Adding strictly correlated electrons to 9 sites of a simple cubic lattice

A finite lattice model has any number of electrons, at most one per site. The sites are A (0,0,0), B (0,0,1), C (1,0,1), D (3,2,0), E (3,0,1), F (3,1,1), G (3,2,1), H (3,2,2), J (3,2,3). The screened pair energy 100 exp(−r/3)/r is rounded to w = 72, 44, 26, 21, 14, 12, 11, 10, 9, 8, 8, 6, 4 at squared distances r² = 1, 2, 4, 5, 8, 9, 10, 11, 12, 13, 14, 17, 22. For 0 ≤ x ≤ 1 the mean occupations are ρ = A x, B x, C 0.3, D 0.4, E 0.3, F 0.4, G 0.4, H 0.5, J 0.5. A plan is a mixture of configurations (lists of occupied sites) with these means, and V(x) is the least mean repulsion of any plan.

The pair energies are
   B  C  D  E  F  G  H  J
A 72 44  8 11 10  8  6  4
B    72  8 12 11  8  8  6
C       12 26 21 14 12  9
D          21 44 72 26 12
E             72 26 21 14
F                72 44 21
G                   72 26
H                      72

Lower bounds. For a potential u on the sites, let c be the least of repulsion minus summed u over the 512 configurations. Averaging over a plan gives V(x) ≥ c + Σ u_i ρ_i(x), a line of slope u_A + u_B. Each u below is optimal at the stated x, and a configuration that attains c is in brackets.
1. At x = 0, u = (16, 19, 28, 70, 45, 92, 106, 78, 41) has c = 60 − 186 = −126 (AFH) and Σuρ = 188.6 + 35x, so V ≥ 62.6 + 35x.
2. At x = 1, u = (130, 160, 140, 86, 64, 109, 122, 92, 51) has c = 268 − 608 = −340 (ABCDH) and Σuρ = 259.5 + 290x, so V ≥ −80.5 + 290x.
3. Lines 1 and 2 cross at x ≈ 0.56, where u = (88, 91, 72, 78, 56, 102, 114, 86, 47) has c = 151 − 367 = −216 (ABFH) and Σuρ = 222.5 + 179x, so V ≥ 6.5 + 179x.
4. Lines 1 and 3 cross at x ≈ 0.39, where u = (56, 59, 68, 78, 52, 100, 116, 88, 49) has c = 105 − 289 = −184 (ACGJ) and Σuρ = 222.1 + 115x, so V ≥ 38.1 + 115x.
5. Lines 2 and 3 cross at x ≈ 0.78, where u = (95, 125, 106, 85, 63, 109, 122, 92, 52) has c = 196 − 466 = −270 (ABDFJ) and Σuρ = 249.1 + 220x, so V ≥ −20.9 + 220x.
6. Lines 1 and 4 cross at x ≈ 0.31, where u = (24, 27, 36, 78, 52, 100, 116, 88, 49) has c = 138 − 290 = −152 (ADFH) and Σuρ = 212.5 + 51x, so V ≥ 60.5 + 51x.
7. Lines 3 and 4 cross at x ≈ 0.49, where u = (58, 61, 69, 78, 53, 99, 114, 86, 47) has c = 108 − 291 = −183 (ACDH) and Σuρ = 219.5 + 119x, so V ≥ 36.5 + 119x.
8. Lines 3 and 5 cross at x ≈ 0.67, where u = (95, 98, 79, 85, 63, 109, 122, 92, 52) has c = 196 − 439 = −243 (ABDFJ) and Σuρ = 241 + 193x, so V ≥ −2 + 193x.
9. Lines 2 and 5 cross at x ≈ 0.85, where u = (128, 158, 139, 86, 63, 110, 124, 94, 53) has c = 263 − 602 = −339 (ABCGJ) and Σuρ = 262.1 + 286x, so V ≥ −76.9 + 286x.
10. Lines 1 and 6 cross at x ≈ 0.13, where u = (22, 25, 34, 76, 51, 98, 112, 84, 47) has c = 99 − 243 = −144 (ADFJ) and Σuρ = 205.4 + 47x, so V ≥ 61.4 + 47x.
11. Lines 3 and 8 cross at x ≈ 0.61, where u = (94, 97, 78, 84, 62, 108, 120, 90, 51) has c = 196 − 434 = −238 (ABDFJ) and Σuρ = 237.3 + 191x, so V ≥ −0.7 + 191x.
12. Lines 5 and 9 cross at x ≈ 0.85, where u = (96, 126, 107, 86, 63, 110, 124, 94, 53) has c = 237 − 512 = −275 (ABDFH) and Σuρ = 252.5 + 222x, so V ≥ −22.5 + 222x.
13. Lines 6 and 10 cross at x ≈ 0.23, where u = (23, 26, 35, 77, 52, 99, 114, 86, 48) has c = 99 − 247 = −148 (ADFJ) and Σuρ = 209.1 + 49x, so V ≥ 61.1 + 49x.

Upper bounds. At both ends, and wherever the highest line changes, a plan attains it:
x = 0: 0.3 EGJ + 0.2 CDH + 0.2 FH + 0.1 CGJ + 0.1 DFH + 0.1 DFJ costs 0.3·66 + 0.2·50 + 0.2·44 + 0.1·49 + 0.1·114 + 0.1·77 = 62.6.
Lines 1 and 10, x = 1.2/12 = 0.1: 0.3 EGJ + 0.2 CDH + 0.1 AFH + 0.1 BFH + 0.1 CGJ + 0.1 DFH + 0.1 DFJ costs 0.3·66 + 0.2·50 + 0.1·60 + 0.1·63 + 0.1·49 + 0.1·114 + 0.1·77 = 66.1.
Lines 10 and 13, x = 0.3/2 = 0.15: 0.3 EGJ + 0.2 CDH + 0.15 AFH + 0.1 BDFJ + 0.1 CGJ + 0.1 DFH + 0.05 BFH costs 0.3·66 + 0.2·50 + 0.15·60 + 0.1·102 + 0.1·49 + 0.1·114 + 0.05·63 = 68.45.
Lines 13 and 6, x = 0.6/2 = 0.3: 0.2 AFH + 0.2 BEGJ + 0.2 CDH + 0.1 AEGJ + 0.1 BDFJ + 0.1 CGJ + 0.1 DFH costs 0.2·60 + 0.2·92 + 0.2·50 + 0.1·89 + 0.1·102 + 0.1·49 + 0.1·114 = 75.8.
Lines 6 and 4, x = 22.4/64 = 0.35: 0.25 BEGJ + 0.2 AFH + 0.2 CDH + 0.1 ADFH + 0.1 BDFJ + 0.1 CGJ + 0.05 AEGJ costs 0.25·92 + 0.2·60 + 0.2·50 + 0.1·138 + 0.1·102 + 0.1·49 + 0.05·89 = 78.35.
Lines 4 and 7, x = 1.6/4 = 0.4: 0.3 BEGJ + 0.2 AFH + 0.2 CDH + 0.1 ACGJ + 0.1 ADFH + 0.1 BDFJ costs 0.3·92 + 0.2·60 + 0.2·50 + 0.1·105 + 0.1·138 + 0.1·102 = 84.1.
Lines 7 and 3, x = 30/60 = 0.5: 0.3 BEGJ + 0.2 ACDH + 0.1 ACGJ + 0.1 ADFH + 0.1 AFH + 0.1 BDFJ + 0.1 BFH costs 0.3·92 + 0.2·108 + 0.1·105 + 0.1·138 + 0.1·60 + 0.1·102 + 0.1·63 = 96.
Lines 3 and 11, x = 7.2/12 = 0.6: 0.3 BEGJ + 0.2 ABFH + 0.2 ACDH + 0.1 ACGJ + 0.1 ADFH + 0.1 BDFJ costs 0.3·92 + 0.2·151 + 0.2·108 + 0.1·105 + 0.1·138 + 0.1·102 = 113.9.
Lines 11 and 8, x = 1.3/2 = 0.65: 0.3 BEGJ + 0.2 ABFH + 0.2 ACDH + 0.1 ABDFJ + 0.1 ACGJ + 0.05 ADFH + 0.05 BDFH costs 0.3·92 + 0.2·151 + 0.2·108 + 0.1·196 + 0.1·105 + 0.05·138 + 0.05·141 = 123.45.
Lines 8 and 5, x = 18.9/27 = 0.7: 0.2 ABFH + 0.2 ACDH + 0.2 BEGJ + 0.1 ABDFJ + 0.1 ABEGJ + 0.1 ACGJ + 0.1 BDFH costs 0.2·151 + 0.2·108 + 0.2·92 + 0.1·196 + 0.1·187 + 0.1·105 + 0.1·141 = 133.1.
Lines 5 and 12, x = 1.6/2 = 0.8: 0.3 ABEGJ + 0.2 ABFH + 0.1 ABDFJ + 0.1 ACDH + 0.1 ACGJ + 0.1 BCDH + 0.1 BDFH costs 0.3·187 + 0.2·151 + 0.1·196 + 0.1·108 + 0.1·105 + 0.1·138 + 0.1·141 = 155.1.
Lines 12 and 9, x = 54.4/64 = 0.85: 0.3 ABEGJ + 0.2 ABFH + 0.15 BCDH + 0.1 ABDFH + 0.1 ABDFJ + 0.1 ACGJ + 0.05 ACDH costs 0.3·187 + 0.2·151 + 0.15·138 + 0.1·237 + 0.1·196 + 0.1·105 + 0.05·108 = 166.2.
Lines 9 and 2, x = 3.6/4 = 0.9: 0.3 ABEGJ + 0.2 ABFH + 0.1 ABCGJ + 0.1 ABDFH + 0.1 ABDFJ + 0.1 ACDH + 0.1 BCDH costs 0.3·187 + 0.2·151 + 0.1·263 + 0.1·237 + 0.1·196 + 0.1·108 + 0.1·138 = 180.5.
x = 1: 0.3 ABEGJ + 0.2 ABCDH + 0.2 ABFH + 0.1 ABCGJ + 0.1 ABDFH + 0.1 ABDFJ costs 0.3·187 + 0.2·268 + 0.2·151 + 0.1·263 + 0.1·237 + 0.1·196 = 209.5.
Mixing neighbouring plans attains it in between, so V is exact throughout. Its greatest sag below its end-to-end chord is 40.05, and relative to that the largest gap was 62% with 2 lines, 17% with 3, 12% with 4, 7.0% with 5, 2.1% with 6 or 7, 0.94% with 8 or 9 and 0.37% with 10 to 12.

At a kink two potentials are optimal, so their difference stops a combination of counts n from fluctuating:
x | slope | in every optimal plan
0.1 | 35 → 47 | n(ABCDEFGHJ) = 3
0.15 | 47 → 49 | 2n(GH) + n(ABCDEFJ) = 4
0.3 | 49 → 51 | 2n(GH) + n(ABCDFJ) = 4
0.35 | 51 → 115 | n(ABC) = 1
0.4 | 115 → 119 | 2n(AB) + n(CE) − n(F) − 2n(GHJ) = −1
0.5 | 119 → 179 | 10n(AB) + n(CEF) = 11
0.6 | 179 → 191 | 3n(ABCDEFG) + 2n(HJ) = 11
0.65 | 191 → 193 | 2n(GH) + n(ABCDEFJ) = 5
0.7 | 193 → 220 | n(BC) = 1
0.8 | 220 → 222 | 2n(GH) + n(ABCDFJ) = 5
0.85 | 222 → 286 | n(ABC) = 2
0.9 | 286 → 290 | 2n(AB) + n(CE) − n(F) − 2n(GHJ) = 1
For any bias b between 51 and 115, V(x) − bx is least at x = 0.35. Of the slope's overall rise of 255, the kinks where the total number is sharp carry 12 at x = 0.1 (three electrons) and 12 at x = 0.6 (four electrons).